The spin of four strongly repelling electrons on a seven-site cluster with 11 bonds

The seven sites have one orbital each, and the 11 bonds are 1–2–3–4–5, 1–6, 1–7, 2–4, 2–5, 2–6, 2–7 and 3–5. The Hamiltonian is H = −t Σ hᵢⱼ + U Σ nᵢ↑nᵢ↓, where hᵢⱼ = Σσ (c†ᵢσ cⱼσ + h.c.) hops along a bond. Here t = −1, so energies are in units of |t|.

This finite Hubbard model holds four electrons, and E(S) is its lowest energy with total spin S. Which spin does the ground state have at large U, and from which U on can that be proved?

Each U that suffices for the proof is rounded up, and any U up to which a trial state wins is rounded down. Ratios come from the printed numbers.

The one-electron levels are −1.85984, −1.29122, −1 (twice), 0, 1.67912 and 3.47193. The fully polarized state fills the lowest four, for an energy of −5.1511 at any U. Let T be the hopping, P project on states with no doubly occupied site, and Q = 1 − P. At U = ∞ only PTP is left.

S | multiplets in P | in Q | lowest of T | lowest of PTP
0 | 70 | 126 | −6.3021 | −4.5616
1 | 105 | 105 | −6.0109 | −5.0104
2 | 35 | 0 | −5.1511 | −5.1511

The quintet wins at U = ∞, and since that state feels no repulsion, its energy E* ≈ −5.1511 is an upper bound at every U. For another spin, let γ be the height of PTP above E*, and κ the depth of T below E*, so that Q(H − E*)Q ≥ U − κ. With B = QTP, the Schur complement shows that this spin lies above E* once U > κ + ‖B(PTP − E*)⁻¹B†‖, and more crudely once U > κ + ‖B‖²/γ. For S = 1 the crude value is about 0.8598 + 16.78/0.1407. Keeping all of QHQ gives the exact U at which the spin passes E*. Each value is rounded up and verified (0.05 s in all), and covers every larger U.

S | κ | γ | ‖B‖² | U that suffices: crude | with the resolvent | with all of QHQ
0 | 1.1510 | 0.5895 | 22.88 | 40.0 | 6.78 | 2.57
1 | 0.8598 | 0.1407 | 16.78 | 121 | 7.91 | 3.94

So the ground state is a quintet for every U ≥ 3.94. The crude test asks for 31 times that, and the resolvent for 2.0 times. A trial state with S = 1 beats E* at U = 3.93 and below. Uncertified values of E(S) − E*, for the spins that depend on U, are:

U | S = 0 | S = 1
0.5 | −0.675 | −0.630
1 | −0.425 | −0.436
2 | −0.125 | −0.134
5 | 0.336 | 0.025
10 | 0.431 | 0.075

Other electron numbers N < 7 go the same way. Near ties at U = ∞ are left undecided.

N | E* | other S | κ | γ | ‖B‖² | U with the resolvent | with all of QHQ
2 | −3.1511 (S = 1) | 0 | 0.5686 | 0.2493 | 15.63 | 7.88 | 4.16
3 | −4.1511 (S = 3/2) | 1/2 | 0.8598 | 0.0851 | 16.73 | 8.15 | 4.11
5 | −5.1511 (S = 5/2) | 1/2 | 2.1510 | 0.4054 | 23.20 | 11.8 | 7.43
5 | the same | 3/2 | 1.8598 | 0.1951 | 16.22 | 25.2 | 21.5
6 | −3.472 (S = 0, 1, 2 or 3, within 0.01) | – | – | – | – | – | –